At which order in the interaction does each density-matrix bound fail? The H₈²⁺ chain at 1.00 Å, (6e, 8o)

The 8 protons lie in order on a line, with the spacing 1.00 Å. H is the Coulomb Hamiltonian of 6 electrons in the 8 active orbitals of a ¹Ag CASSCF/cc-pVDZ solution. The orbitals listed are the canonical Hartree–Fock orbitals of this H. This finite model is defined by its integrals in double precision, and its lower bounds say nothing about the continuum.

Orbitals (D2h labels; main atomic weights):
1 (ag): σ; H4/H5 1s 45%, H3/H6 1s 31%
2 (b₁u): σ; H2/H7 1s 45%, H3/H6 1s 32%
3 (ag): σ; H2/H7 1s 38%, H4/H5 1s 36%
4 (b₁u): mixed σ; H3/H6 1s 34%, H1/H8 1s 33%, H4/H5 1s 23%
5 (ag): nonbonding σ; H1/H8 1s 42%, H3/H6 1s 39%
6 (b₁u): σ*; H4/H5 1s 36%, H1/H8 1s 35%
7 (ag): σ*; H2/H7 1s 37%, H3/H6 1s 27%
8 (b₁u): σ*; H4/H5 1s 34%, H3/H6 1s 31%

The determinant Φ with occupations |22200000⟩ lies at −3.3557 hartree. E is H's lowest singlet eigenvalue, in millihartree (mEh) from there, and −E will be called the correlation energy. Now let F be Φ's Fock operator and H(λ) = F + λ(H − F), with integrals again in double precision. E(λ) is its lowest singlet eigenvalue minus ⟨Φ|H(λ)|Φ⟩. How do the lower bounds on E(λ)/λ² depend on λ?

Energy bounds are rounded outwards (lower ones down, upper ones up). The gaps and percentages that follow come from the printed numbers.

⟨H⟩ is linear in the one- and two-electron density matrices (the moments), so its minimum under conditions that every state obeys is a lower bound, here certified in interval arithmetic. The minimizing moments are called the optimum. With annihilators a, occupations n = a†a and their total N, ⟨B†B⟩ ≥ 0 for any linear combination B of monomials aa (D), a†a† (Q) or a†a (G). For aaa (T1) or a†aa (T2), the three-electron terms cancel in ⟨B†B + BB†⟩ ≥ 0. The moments are spin-invariant, and obey the sum rules ⟨X(N − 6)⟩ = ⟨XS_z⟩ = 0 for X = 1 or a†a.

The orbital energies are −1197, −1105, −968, −557, −318, −65, 204, 446 mEh. As λ → 0, E/λ² tends to the MP2 energy. In it, moving electrons i,j → a,b gives −c(x² + y² − xy)/Δ, with the repulsion integrals x = (i,a|j,b) and y = (i,b|j,a), the rise Δ in orbital energies, and c = 1, 2 or 4 orderings of the indices. The largest terms are:
2,3 → 4,5: (2,4|3,5) = 64 and (2,5|3,4) = 24, so −4×(64² + 24² − 64×24)/1198 = −10.5
3,3 → 4,4: (3,4|3,4) = 86, so −86²/822 = −9.0
2,2 → 4,4: (2,4|2,4) = 82, so −82²/1096 = −6.1
1,2 → 4,5: (1,4|2,5) = −52 and (1,5|2,4) = −29, so −4×(52² + 29² − 52×29)/1427 = −5.7
1,3 → 4,6: (1,4|3,6) = 52 and (1,6|3,4) = 23, so −4×(52² + 23² − 52×23)/1543 = −5.3
1,1 → 4,4: (1,4|1,4) = 82, so −82²/1280 = −5.3
2,3 → 5,6: (2,5|3,6) = −48 and (2,6|3,5) = −20, so −4×(48² + 20² − 48×20)/1690 = −4.1
From unrounded integrals, all terms add up to −85.16 (uncertified).

Bounds on E/λ², from above by the numerically exact full-CI state Ψ, with each gap as a share of that correlation energy. Pauli caps each spin orbital at one electron, and – was not solved. At λ = 2, the lowest state is no longer one that resembles Φ.
λ | weight of Φ | upper | D+Pauli | DQ | DG | DQG | DQG+T1 | DQG+T1+T2
1/32 | 0.99994 | −86.05 | −36647 (42488%) | −264.4 (207%) | −93.13 (8.2%) | −92.49 (7.5%) | −89.33 (3.8%) | –
1/16 | 0.99976 | −86.95 | −18808 (21531%) | −262.5 (202%) | −94.10 (8.2%) | −93.44 (7.5%) | −90.24 (3.8%) | –
1/8 | 0.9990 | −88.8417 | −9870 (11010%) | −259.0 (192%) | −96.16 (8.2%) | −95.43 (7.4%) | −92.14 (3.7%) | −88.8433 (0.0018%)
1/4 | 0.9956 | −92.9026 | −5362 (5672%) | −253.3 (173%) | −100.72 (8.4%) | −99.84 (7.5%) | −96.34 (3.7%) | −92.9112 (0.0093%)
1/2 | 0.9782 | −102.4202 | −3048 (2876%) | −246.9 (141%) | −111.90 (9.3%) | −110.54 (7.9%) | −106.56 (4.0%) | −102.4790 (0.057%)
1 | 0.855 | −129.718 | −1841 (1319%) | −694 (435%) | −148.88 (15%) | −143.99 (11%) | −136.99 (5.6%) | −130.262 (0.42%)
2 | 0.003 | −248.061 | −1159 (367%) | −966 (289%) | −269.7 (8.7%) | −266.08 (7.3%) | −255.24 (2.9%) | −249.799 (0.70%)
−1/2 | 0.9891 | −73.4135 | −3673 (4903%) | −380 (418%) | −81.25 (11%) | −80.86 (10%) | −78.13 (6.4%) | −73.4517 (0.052%)
−1 | 0.965 | −65.051 | −2352 (3516%) | −1371 (2008%) | −76.83 (18%) | −76.32 (17%) | −73.36 (13%) | −65.345 (0.45%)
seconds at λ = 1 | – | – | 0.09 | 0.1 | 0.2 | 0.2 | 0.5 | 3.6

If a gap in E goes as λᵖ, then doubling λ multiplies the gap in E/λ² by 2ᵖ⁻².
conditions | λ | p
D+Pauli | 1/32 to 1/16 | 2 + log₂(18721.05/36560.95) = 1.0
DQ | 1/32 to 1/16 | 2 + log₂(175.55/178.35) = 2.0
DG | 1/32 to 1/16 | 2 + log₂(7.15/7.08) = 2.0
DQG | 1/32 to 1/16 | 2 + log₂(6.49/6.44) = 2.0
DQG+T1 | 1/32 to 1/16 | 2 + log₂(3.29/3.28) = 2.0
DQG+T1+T2 | 1/8 to 1/4 | 2 + log₂(0.0086/0.0016) = 4.4
To judge by these couplings: D+Pauli fails already at first order; DQ, DG, DQG and DQG+T1 get the second-order (MP2) term wrong; DQG+T1+T2 has an error that falls much faster than λ².

An eigenvalue is the least value of a condition's mean square over B with coefficients of norm 1. These are uncertified, like the moments below (– if above −10⁻⁵).
λ | 1/8 | 1/4 | 1/2 | 1 | 2 | −1/2 | −1
G at the DQ optimum | −0.0057 | −0.021 | −0.077 | −2.0 | −2.0 | −0.19 | −1.7
T1 at the DQG optimum | −0.00007 | −0.00030 | −0.0014 | −0.013 | −0.078 | −0.0011 | −0.0049
T2 at the DQG optimum | −0.00016 | −0.00067 | −0.0030 | −0.018 | −0.12 | −0.0019 | −0.0071

At λ = 1/4, the DQ optimum violates G, for example on orbitals 2, 3 [σ]. Take B₁ = a†₃↓a₂↓ and B₂ = a†₂↑a₃↑.
rounded mean of | Ψ | DQ
B₁†B₁ = n₂↓(1−n₃↓) = n₂↓ − n₂↓n₃↓ | 0.0019 | −0.0004
B₂†B₂ = (1−n₂↑)n₃↑ = n₃↑ − n₂↑n₃↑ | 0.0013 | −0.0004
B₁†B₂ = a†₂↓a₃↓a†₂↑a₃↑ = a†₂↑a†₂↓a₃↓a₃↑ | 0.0009 | 0.0031
The last column's −0.0004 for B₁ is already impossible, and the cross term makes it worse. For B = B₁ − B₂, ⟨B†B⟩ = −0.0004 − 0.0004 − 2×0.0031 = −0.0070, against 0.0014 in Ψ.

At λ = 1/4, the DQG optimum violates T1, for example on orbitals 1, 2 [σ], 4 [mixed σ], 5 [nonbonding σ] and 6 [σ*]. Take B₁ = a₆↑a₅↑a₁↑, B₂ = a₆↑a₄↑a₂↑ and B₃ = a₅↑a₄↑a₁↑ (braces are anticommutators).
rounded mean of | Ψ | DQG
{B₁†, B₁} = n₁↑n₅↑n₆↑ + (1−n₁↑)(1−n₅↑)(1−n₆↑) = 1 − n₁↑ − n₅↑ − n₆↑ + n₁↑n₅↑ + n₁↑n₆↑ + n₅↑n₆↑ | 0.000654 | 0.000338
{B₂†, B₂} = n₂↑n₄↑n₆↑ + (1−n₂↑)(1−n₄↑)(1−n₆↑) | 0.000534 | 0.000331
{B₃†, B₃} = n₁↑n₄↑n₅↑ + (1−n₁↑)(1−n₄↑)(1−n₅↑) | 0.000310 | 0.000186
{B₁†, B₂} = [n₆↑ + (1−n₆↑)]a†₁↑a†₅↑a₄↑a₂↑ = a†₁↑a†₅↑a₄↑a₂↑ | 0.000350 | 0.000345
{B₁†, B₃} = −[n₁↑n₅↑ − (1−n₁↑)(1−n₅↑)]a†₆↑a₄↑ = (1 − n₁↑ − n₅↑)a†₆↑a₄↑ | 0.000092 | 0.000117
{B₂†, B₃} = [n₄↑ + (1−n₄↑)]a†₂↑a†₆↑a₅↑a₁↑ = a†₂↑a†₆↑a₅↑a₁↑ | −0.000088 | −0.000049
For B = B₁ − B₂ − B₃, the last column gives ⟨B†B + BB†⟩ = 0.000338 + 0.000331 + 0.000186 − 2×0.000345 − 2×0.000117 − 2×0.000049 = −0.000167, against 0.000438 in Ψ.

At λ = 1/4, the DQG optimum violates T2, for example on orbitals 1, 2 [σ], 4 [mixed σ] and 5 [nonbonding σ]. Take B₁ = a†₁↓a₄↑a₂↑ and B₂ = a†₁↓a₅↑a₁↑.
rounded mean of | Ψ | DQG
{B₁†, B₁} = (1−n₁↓)n₂↑n₄↑ + n₁↓(1−n₂↑)(1−n₄↑) = n₁↓ − n₁↓n₂↑ − n₁↓n₄↑ + n₂↑n₄↑ | 0.000819 | 0.000439
{B₂†, B₂} = n₁↑(1−n₁↓)n₅↑ + (1−n₁↑)n₁↓(1−n₅↑) | 0.000507 | 0.000225
{B₁†, B₂} = [(1−n₁↓) + n₁↓]a†₂↑a†₄↑a₅↑a₁↑ = a†₂↑a†₄↑a₅↑a₁↑ | 0.000350 | 0.000345
In the last column the cross term's size exceeds the Cauchy–Schwarz limit √(0.000439×0.000225) = 0.000314. For B = 2B₁ − 3B₂, ⟨B†B + BB†⟩ = 4×0.000439 + 9×0.000225 − 12×0.000345 = −0.000359, against 0.003639 in Ψ.

At λ = 2, the DQ optimum violates G, for example on orbitals 1, 2 [σ]. Take B₁ = a†₁↑a₂↓ and B₂ = a†₂↑a₁↓.
rounded mean of | Ψ | DQ
B₁†B₁ = (1−n₁↑)n₂↓ = n₂↓ − n₁↑n₂↓ | 0.187 | 0.033
B₂†B₂ = n₁↓(1−n₂↑) = n₁↓ − n₁↓n₂↑ | 0.272 | 0.033
B₁†B₂ = a†₂↓a₁↑a†₂↑a₁↓ = −a†₂↑a†₂↓a₁↓a₁↑ | 0.038 | 0.698
In the last column the cross term's size exceeds the Cauchy–Schwarz limit √(0.033×0.033) = 0.033. For B = B₁ − B₂, ⟨B†B⟩ = 0.033 + 0.033 − 2×0.698 = −1.330, against 0.383 in Ψ.

At λ = −1, the DG optimum violates Q, for example on orbitals 1, 2, 3 [σ], 4 [mixed σ], 5 [nonbonding σ] and 6 [σ*]. Take B₁ = a†₂↑a†₅↑, B₂ = a†₁↑a†₆↑, B₃ = a†₁↑a†₄↑ and B₄ = a†₃↑a†₄↑.
rounded mean of | Ψ | DG
B₁†B₁ = (1−n₂↑)(1−n₅↑) = 1 − n₂↑ − n₅↑ + n₂↑n₅↑ | 0.007781 | 0.011753
B₂†B₂ = (1−n₁↑)(1−n₆↑) = 1 − n₁↑ − n₆↑ + n₁↑n₆↑ | 0.006768 | 0.008471
B₃†B₃ = (1−n₁↑)(1−n₄↑) = 1 − n₁↑ − n₄↑ + n₁↑n₄↑ | 0.002869 | 0.005312
B₄†B₄ = (1−n₃↑)(1−n₄↑) = 1 − n₃↑ − n₄↑ + n₃↑n₄↑ | 0.007989 | 0.004998
B₁†B₂ = a₅↑a₂↑a†₁↑a†₆↑ = a†₁↑a†₆↑a₅↑a₂↑ | −0.000871 | 0.000017
B₁†B₃ = a₅↑a₂↑a†₁↑a†₄↑ = a†₁↑a†₄↑a₅↑a₂↑ | 0.001148 | −0.000615
B₁†B₄ = a₅↑a₂↑a†₃↑a†₄↑ = a†₃↑a†₄↑a₅↑a₂↑ | −0.003930 | −0.003637
B₂†B₃ = −(1 − n₁↑)a†₄↑a₆↑ | −0.000952 | −0.001099
B₂†B₄ = a₆↑a₁↑a†₃↑a†₄↑ = a†₃↑a†₄↑a₆↑a₁↑ | −0.002639 | −0.002768
B₃†B₄ = −(1 − n₄↑)a†₃↑a₁↑ | −0.000462 | −0.003386
For B = 3B₁ + 4B₂ + 7B₃ + 9B₄, the last column gives ⟨B†B⟩ = 9×0.011753 + 16×0.008471 + 49×0.005312 + 81×0.004998 + 24×0.000017 − 42×0.000615 − 54×0.003637 − 56×0.001099 − 72×0.002768 − 126×0.003386 = −0.002857, against 0.479567 in Ψ.

The DQ gap is 29 times the DG gap with repulsion (λ = 1), and 111 times it with attraction (λ = −1).